Two-sided bounds on the three lowest D levels of charges −1, −1/2, +3 with masses 1, 1, ∞

Particles 1, 2 and 3 have charges −1, −1/2, +3 and masses 1, 1, ∞, and move in continuous space. With ħ = 1,
H = p₁²/2 + p₂²/2 − 3/r₁ − 1.5/r₂ + 0.5/r₁₂,
where r₁ and r₂ are measured from particle 3.
The D sector has L = 2 and even parity. Its continuum starts at E∞ = −4.5, the 1s energy of the pair (1, 3). Enclose its lowest levels E₁ ≤ E₂ ≤ E₃, relative to the binding energies Bₖ = E∞ − Eₖ.

Bounds and the final ranges are rounded outwards (lower ends down, upper ends up). Gaps, shortfalls and percentages in the text come from the printed numbers, unless stated otherwise.

Dropping the repulsion. Removing the positive term 0.5/r₁₂ lowers every level and leaves the hydrogenic energies −4.5/n₁² − 1.125/n₂², of which those with both particles above 1s lie in the continuum. So E₁ ≥ −4.62500 (1s3d), E₂ ≥ −4.57032 (1s4d), E₃ ≥ −4.54500 (1s5d) and E₄ ≥ −4.53125 (1s6d). Particle 1's orbital is named first. The radial functions begin 1s ∝ exp(−3r₁), 3d ∝ r₂² exp(−0.5r₂), 4d ∝ r₂²(1 − 0.125r₂) exp(−0.375r₂), 5d ∝ r₂²(1 − 0.2r₂ + 0.00857r₂²) exp(−0.3r₂) and 6d ∝ r₂²(1 − 0.25r₂ + (1/56)r₂² − 3.72e-4r₂³) exp(−0.25r₂).

Bazley's projection. Part of the repulsion can be put back: summed over the lowest j of these states, Cauchy–Schwarz gives 1/r₁₂ ≥ Σ |m⟩(D⁻¹)ₘₙ⟨n| with Dₘₙ = ⟨m|r₁₂|n⟩. For 1s3d, 1s4d, 1s5d and 1s6d,
D ≈ [7.02, −2.25, −0.882, −0.517; −2.25, 14.0, −4.11, −1.62; −0.882, −4.11, 23.0, −6.34; −0.517, −1.62, −6.34, 34.0],
0.5D⁻¹ ≈ [0.0769, 0.0146, 0.00640, 0.00306; 0.0146, 0.0411, 0.00897, 0.00386; 0.00640, 0.00897, 0.0250, 0.00519; 0.00306, 0.00386, 0.00519, 0.0159],
whose diagonal keeps 92%, 88%, 83% and 76% of their mean repulsions 0.0833, 0.0469, 0.0300 and 0.0208. Adding such a matrix, unrounded, to the j energies and diagonalizing gives the bounds below, for some of the j tried. States left out keep their energies, and are named in brackets where they set a bound.
j | up to | E₁ ≥ | E₂ ≥ | E₃ ≥ | E₄ ≥
1 | 1s3d | −4.57032 (1s4d) | −4.55376 | −4.54500 (1s5d) | −4.53125 (1s6d)
2 | 1s4d | −4.55611 | −4.54500 (1s5d) | −4.53125 (1s6d) | −4.52647
3 | 1s5d | −4.55609 | −4.53155 | −4.53125 (1s6d) | −4.52296 (1s7d)
4 | 1s6d | −4.55607 | −4.53155 | −4.52296 (1s7d) | −4.52015
5 | 1s7d | −4.55606 | −4.53155 | −4.52017 | −4.51758 (1s8d)
6 | 1s8d | −4.55605 | −4.53154 | −4.52017 | −4.51400
15 | 1s17d | −4.55602 | −4.53153 | −4.52017 | −4.51399

Temple and Lehmann. Take the bound on E₄ as ρ = −4.51399. No level lies between E₃ and ρ, so (H − E₃)(H + 4.51399) ≥ 0. Any ψ with ⟨H⟩ < −4.51399 and variance σ² then gives E₃ ≥ ⟨H⟩ − σ²/(−4.51399 − ⟨H⟩). Temple's bound uses the third Rayleigh–Ritz function, and Lehmann's the function that maximizes the right-hand side, among
ψ = [w₂²P(Ω) + w₁w₂P(Ω − 2) + w₁²P(Ω − 4)] exp(−3r₁ − 0.2r₂) + [w₂²P(Ω − 1) + w₁w₂P(Ω − 2)] exp(−2.3r₁ − 2.3r₂),
where wⱼ = xⱼ + iyⱼ, and each P(n) is any polynomial of degree n in r₁, r₂, r₁₂ (absent for n < 0). For φ = w₂² exp(−3r₁ − 0.2r₂), with θᵢ the angle at particle i,
Hφ/φ ≈ −4.52 − 0.9/r₂ + 0.5/r₁₂,
[H, r₁₂]φ/φ ≈ −4/r₁₂ + 3 cos θ₁ + 0.2 cos θ₂ + 2w₁/(w₂r₁₂),
so a factor 1 + 0.25r₁₂ cancels φ's pole at r₁₂ = 0. The table gives the Ritz upper bound, that function's variance, the two lower bounds, and the gap from Lehmann to Ritz.
Ω | terms | Ritz | σ² | Temple | Lehmann | gap/B₃ | seconds
1 | 5 | −2.389 | 6.54 | – | – | – | 0.01
2 | 16 | −4.52000 | 3.07e-6 | −4.52052 | −4.52048 | 0.024 | 0.04
3 | 38 | −4.52000 | 1.75e-6 | −4.52030 | −4.52023 | 0.012 | 0.1
4 | 76 | −4.520000 | 6.99e-7 | −4.52012 | −4.520083 | 0.0042 | 0.3
5 | 135 | −4.5200009 | 2.21e-7 | −4.520038 | −4.520025 | 0.0012 | 0.8
6 | 220 | −4.5200009 | 5.60e-8 | −4.5200103 | −4.5200073 | 3.2e-4 | 3
Up to Ω = 1 the Ritz value exceeds −4.51399, so no lower bound is given. Interval arithmetic certifies −4.5200073 ≤ E₃ ≤ −4.5200009, and the upper bound gives the scale B₃ ≈ 0.02000.

A certificate of 10 terms:
ψ = (1 − 0.13r₂ + 0.000702r₁₂ + 0.00335r₂² − 0.0000707r₂r₁₂ + 0.0000129r₂³ + 0.00000158r₂²r₁₂) w₂² exp(−3r₁ − 0.2r₂) + (−0.488r₂² + 0.597r₂r₁₂ − 0.122r₁₂²) w₂² exp(−2.3r₁ − 2.3r₂)
has ⟨H⟩ ≈ −4.519991 and σ² ≈ 1.71e-6. Subtracting 1.71e-6/0.006001 gives E₃ ≥ −4.52028, which is 0.014 B₃ short of the upper bound. Refitting without each term in turn, with unrounded coefficients, multiplies the shortfall by 7.8, 4.8, 1.3, 2.0, 1.2, 1.1, 1.2, 1.6, 1.4, 1.1. With so few terms the bound is still weaker than Bazley's −4.52017.

Uncertified moments of three trial functions for E₃, where a cusp is the mean logarithmic slope of ψ at contact:
function | Ritz, Ω = 2 | Lehmann, Ω = 2 | Ritz, Ω = 6
⟨r₁⟩ | 0.5000 | 0.5000 | 0.5000
⟨r₂⟩ | 34.50 | 34.65 | 34.50
⟨r₁₂⟩ | 34.51 | 34.66 | 34.50
⟨1/r₁₂⟩ | 0.04000 | 0.03944 | 0.04000
cusp in r₁ (Kato's value: −3) | −3.000 | −3.000 | −3.000

Level 2. The lower bound on E₃, rounded down, now serves as ρ = −4.5201, with
ψ = [w₂²P(Ω) + w₁w₂P(Ω − 2) + w₁²P(Ω − 4)] exp(−3r₁ − 0.33r₂) + [w₂²P(Ω − 1) + w₁w₂P(Ω − 2)] exp(−2.3r₁ − 2.3r₂). Its first term has Hφ/φ ≈ −4.55445 − 0.51/r₂ + 0.5/r₁₂.
Ω | terms | Ritz | σ² | Temple | Lehmann | gap/B₂ | seconds
1 | 5 | −4.5244 | 5.54e-4 | −4.66 | −4.556 | 1.0 | 0.01
2 | 16 | −4.5305 | 1.46e-4 | −4.545 | −4.5327 | 0.070 | 0.05
3 | 38 | −4.53118 | 3.41e-5 | −4.5343 | −4.53138 | 0.0064 | 0.1
4 | 76 | −4.531247 | 3.77e-6 | −4.53159 | −4.531267 | 6.4e-4 | 0.3
5 | 135 | −4.5312515 | 3.04e-7 | −4.531279 | −4.5312538 | 7.4e-5 | 0.9
6 | 220 | −4.53125182 | 1.78e-8 | −4.5312535 | −4.53125215 | 1.1e-5 | 3
At Ω = 2, by the unrounded values, Lehmann gives up about 3.0e-4 in ⟨H⟩ to cut σ² from 1.46e-4 to 2.50e-5. So −4.53125215 ≤ E₂ ≤ −4.53125182, and the upper bound gives the scale B₂ ≈ 0.03125.

A certificate of 9 terms:
ψ = (1 − 0.019r₂ − 0.0044r₁r₂ + 0.0044r₁r₁₂ − 0.00047r₂³ + 0.00017r₁r₂² − 0.00017r₁r₁₂²) w₂² exp(−3r₁ − 0.33r₂) + (−0.34r₂² + 0.31r₂r₁₂) w₂² exp(−2.3r₁ − 2.3r₂)
has ⟨H⟩ ≈ −4.531063 and σ² ≈ 5.49e-6. Subtracting 5.49e-6/0.010963 gives E₂ ≥ −4.53157, which is 0.010 B₂ short of the upper bound. Refitted without each term in turn, the shortfall grows by factors of 23, 1.5, 1.8, 1.8, 79, 1.6, 1.6, 1.7, 1.9. With so few terms the bound is still weaker than Bazley's −4.53153.

What mattered for E₂. With the space at Ω = 4 restricted in one way at a time, the unrounded bounds lie this far from the unrounded Ritz value at Ω = 6, in units of B₂:
restriction | terms | Ritz above | Lehmann below
full space | 76 | 1.5e-4 | 4.6e-4
without exp(−2.3r₁ − 2.3r₂) | 46 | 2.2e-4 | 0.0057
no r₁₂ in P | 38 | 1.8e-4 | 0.014
even powers of r₁₂ in P | 50 | 1.5e-4 | 0.0046
P linear in r₁₂ | 60 | 1.5e-4 | 8.1e-4
P quadratic in r₁₂ | 71 | 1.5e-4 | 4.7e-4
only the factor w₂² | 55 | 1.5e-4 | 8.1e-4
exact cusps for each factor and exponential | 52 | 0.0013 | 0.065

Level 1. The lower bound on E₂, rounded down, now serves as ρ = −4.5313, with
ψ = [w₂²P(Ω) + w₁w₂P(Ω − 2) + w₁²P(Ω − 4)] exp(−3r₁ − 0.43r₂) + [w₂²P(Ω − 1) + w₁w₂P(Ω − 2)] exp(−2.3r₁ − 2.3r₂). Its first term has Hφ/φ ≈ −4.59245 − 0.21/r₂ + 0.5/r₁₂.
Ω | terms | Ritz | σ² | Temple | Lehmann | gap/B₁ | seconds
0 | 1 | −4.550 | 3.92e-4 | −4.571 | −4.571 | 0.38 | 0.01
1 | 5 | −4.5552 | 7.35e-5 | −4.5583 | −4.5564 | 0.022 | 0.01
2 | 16 | −4.555539 | 1.47e-5 | −4.55615 | −4.55568 | 0.0025 | 0.05
3 | 38 | −4.555558 | 1.19e-6 | −4.555608 | −4.555577 | 3.4e-4 | 0.1
4 | 76 | −4.55555936 | 1.16e-7 | −4.5555642 | −4.5555617 | 4.2e-5 | 0.3
5 | 135 | −4.55555939 | 1.385e-8 | −4.55555997 | −4.55555975 | 6.5e-6 | 0.8
6 | 220 | −4.555559395 | 3.18e-9 | −4.55555953 | −4.555559483 | 1.6e-6 | 3
At Ω = 2, by the unrounded values, Lehmann gives up about 4.4e-5 in ⟨H⟩ to cut σ² from 1.47e-5 to 4.44e-6. So −4.555559483 ≤ E₁ ≤ −4.555559395, and the upper bound gives the scale B₁ ≈ 0.05556.

A certificate of 8 terms:
ψ = (1 + 0.075r₂ + 0.0022r₁₂ + 0.0075r₂² − 0.0033r₁r₂ + 0.0033r₁r₁₂) w₂² exp(−3r₁ − 0.43r₂) + (−0.33r₂² + 0.29r₂r₁₂) w₂² exp(−2.3r₁ − 2.3r₂)
has ⟨H⟩ ≈ −4.555501 and σ² ≈ 4.77e-6. Subtracting 4.77e-6/0.024201 gives E₁ ≥ −4.55570, which is 0.0025 B₁ short of the upper bound. Refitted without each term in turn, the shortfall grows by factors of 43, 2.9, 1.6, 3.3, 1.6, 1.6, 2.0, 2.2.

Where the slack in E₁ is. By quadrature, each range of the larger distance holds these shares of the Ritz function's probability and variance:
max(r₁, r₂) | probability at Ω = 4 | σ² at Ω = 2 | σ² at Ω = 4
below 0.2 | < 0.1% | < 0.1% | < 0.1%
0.2 to 1 | < 0.1% | 15.1% | 13.7%
1 to 10 | 50.0% | 75.7% | 69.3%
10 to 30 | 50.0% | 9.1% | 15.8%
above 30 | < 0.1% | 0.1% | 1.2%

Bazley's slack. At j = 15, with an eigenvector of about 0.881 1s3d − 0.470 1s4d − 0.043 1s5d − 0.023 1s6d + …, the bound E₁ ≥ −4.55602 falls short of the best upper bound by 0.0083 B₁. By the unrounded bounds, adding the single state 2p2p recovers 3.9% of the shortfall, 2s3d 0.070%, 2p3p 2.8%, 3p2p 0.45%, 3d2s 0.0010% and 3s3d 0.0084%. These gains needn't add, and these states together recover 6.3%.

What follows. Far out, particle 2 feels −1/r, so B = 0.5/ν² defines an effective quantum number ν. The last 3 columns show how far each lower bound falls short of the best upper one, divided by that level's scale.
k | Bₖ | ν | no repulsion | Bazley | Lehmann
1 | 0.055559395 to 0.055559483 | 2.99989 to 2.99990 | 1.2 | 0.0083 | 1.6e-6
2 | 0.03125182 to 0.03125215 | 3.99986 to 3.99989 | 1.3 | 0.0089 | 1.1e-5
3 | 0.0200009 to 0.0200073 | 4.9990 to 4.9999 | 1.2 | 0.0085 | 3.2e-4